10 repelling beads joined by 12 springs

Classical beads a to j move in three dimensions. Each of the springs ab, aj, bc, bg, cd, cj, de, ef, ei, fg, fh, hi has the energy r²/2, and each of the 45 pairs of beads adds 1/r, r being their distance. Springs can cross. Enclose the lowest energy E₀.

Bounds are rounded outwards (lower ones down, upper ones up), the best c down, and energies in other dimensions up. Gaps come from the printed bounds.

For any w > 0, 1/r ≥ m(w) − wr²/2 with m = (3/2)w^(1/3), and equality at w = 1/r³. Giving each pair a weight w leaves Σ m(w) plus a quadratic form in the positions, with the matrix Ω = L − L(w), where L is the springs' graph Laplacian and L(w) that of the weights. So Ω ⪰ 0 proves E₀ ≥ Σ m(w).

Equal weights. The degrees are 2, 3, 3, 2, 3, 3, 2, 2, 2, 2, and det(λ − L) = λ(λ² − 3λ + 1)(λ² − 5λ + 5)(λ² − 7λ + 11)(λ³ − 9λ² + 23λ − 16). Its lowest nonzero root, 0.38197, must cover the eigenvalue 10w of L(w), so w = 0.03819 (rounded down) and E₀ ≥ 22.73.

Paths. There are 12, 14, 11, 6, 2 pairs at graph distances D = 1, 2, 3, 4, 5. Try w = c/D³. By Cauchy–Schwarz a pair's r² is at most D times the sum of r² along a shortest path, so it loads each spring there by c/D², shared equally among such paths. The loads, divided by c, are
bg cd de fg: 1 + 3/4 + (9/2)/9 + 3/16 + 1/25 = 2.4775
bc ef: 1 + 3/4 + (5/2)/9 + (4/3)/16 + (1/2)/25 = 2.1311
ab cj ei fh: 1 + 2/4 + 2/9 + 2/16 + 1/25 = 1.8872
aj hi: 1 + 1/4 + 1/9 + (2/3)/16 + (1/2)/25 = 1.4228
Loads up to 1 keep Ω ⪰ 0, so c ≈ 0.4036. The unrounded c gives m ≈ 1.1085, 0.5543, 0.3695, 0.2771, 0.2217 and E₀ ≥ 27.23. Testing Ω directly allows c = 0.4939, for 29.12.

Free weights. E is convex in the Gram matrix of the beads, so its minimum in 9 dimensions is easy to find, and its unrounded distances give the best w, here rounded down.
pairs | D | r | w | m
ab cj ei fh | 1 | 1.269 | 0.489 | 1.1818
aj hi | 1 | 1.120 | 0.711 | 1.3388
bc ef | 1 | 1.315 | 0.439 | 1.1400
bg cd de fg | 1 | 1.435 | 0.338 | 1.0449
ac bj eh fi | 2 | 1.756 | 0.184 | 0.8532
ag di dj gh | 2 | 2.677 | 0.0521 | 0.5602
bd cg df eg | 2 | 2.265 | 0.086 | 0.6621
bf ce | 2 | 2.683 | 0.0517 | 0.5588
ad dh gi gj | 3 | 3.127 | 0.0327 | 0.4797
af bh ci ej | 3 | 3.949 | 0.0162 | 0.3795
be cf | 3 | 2.988 | 0.0374 | 0.5016
dg | 3 | 2.334 | 0.0786 | 0.6425
ae bi ch fj | 4 | 4.132 | 0.0141 | 0.3624
ah ij | 4 | 5.214 | 0.00705 | 0.2876
ai hj | 5 | 5.332 | 0.00659 | 0.2812
Ω has the diagonal 0.487, 1.345, 1.345, 0.904, 1.345, 1.345, 0.904, 0.487, 0.487, 0.487, and exact elimination finds only the positive pivots 0.487, 0.809, 1.11, 0.537, 0.594, 0.985, 0.114, 0.008, 0.0008. So E₀ ≥ 30.953. Weights of 14 digits (<0.01 s) give 30.969864, and with the best of 150 descents in 3D,
30.969864 ≤ E₀ ≤ 30.969865.

Relative to the upper bound, the gap is 27% with equal weights, 12% with paths, 6.0% with the best c and under 0.0001% with free weights. The relaxed optimum spans 2 dimensions (numerically), with Σx² = 34.4, 5.71 along its principal axes. In a ground state the form ½ Σ Ω_ij x_i·x_j of the 14-digit weights can't exceed their gap, 1×10⁻⁶. Past its lowest 3, the eigenvalues of that Ω exceed 0.26, so the squared distances from a plane sum to at most 8×10⁻⁶. In 1D the best found is 35.533.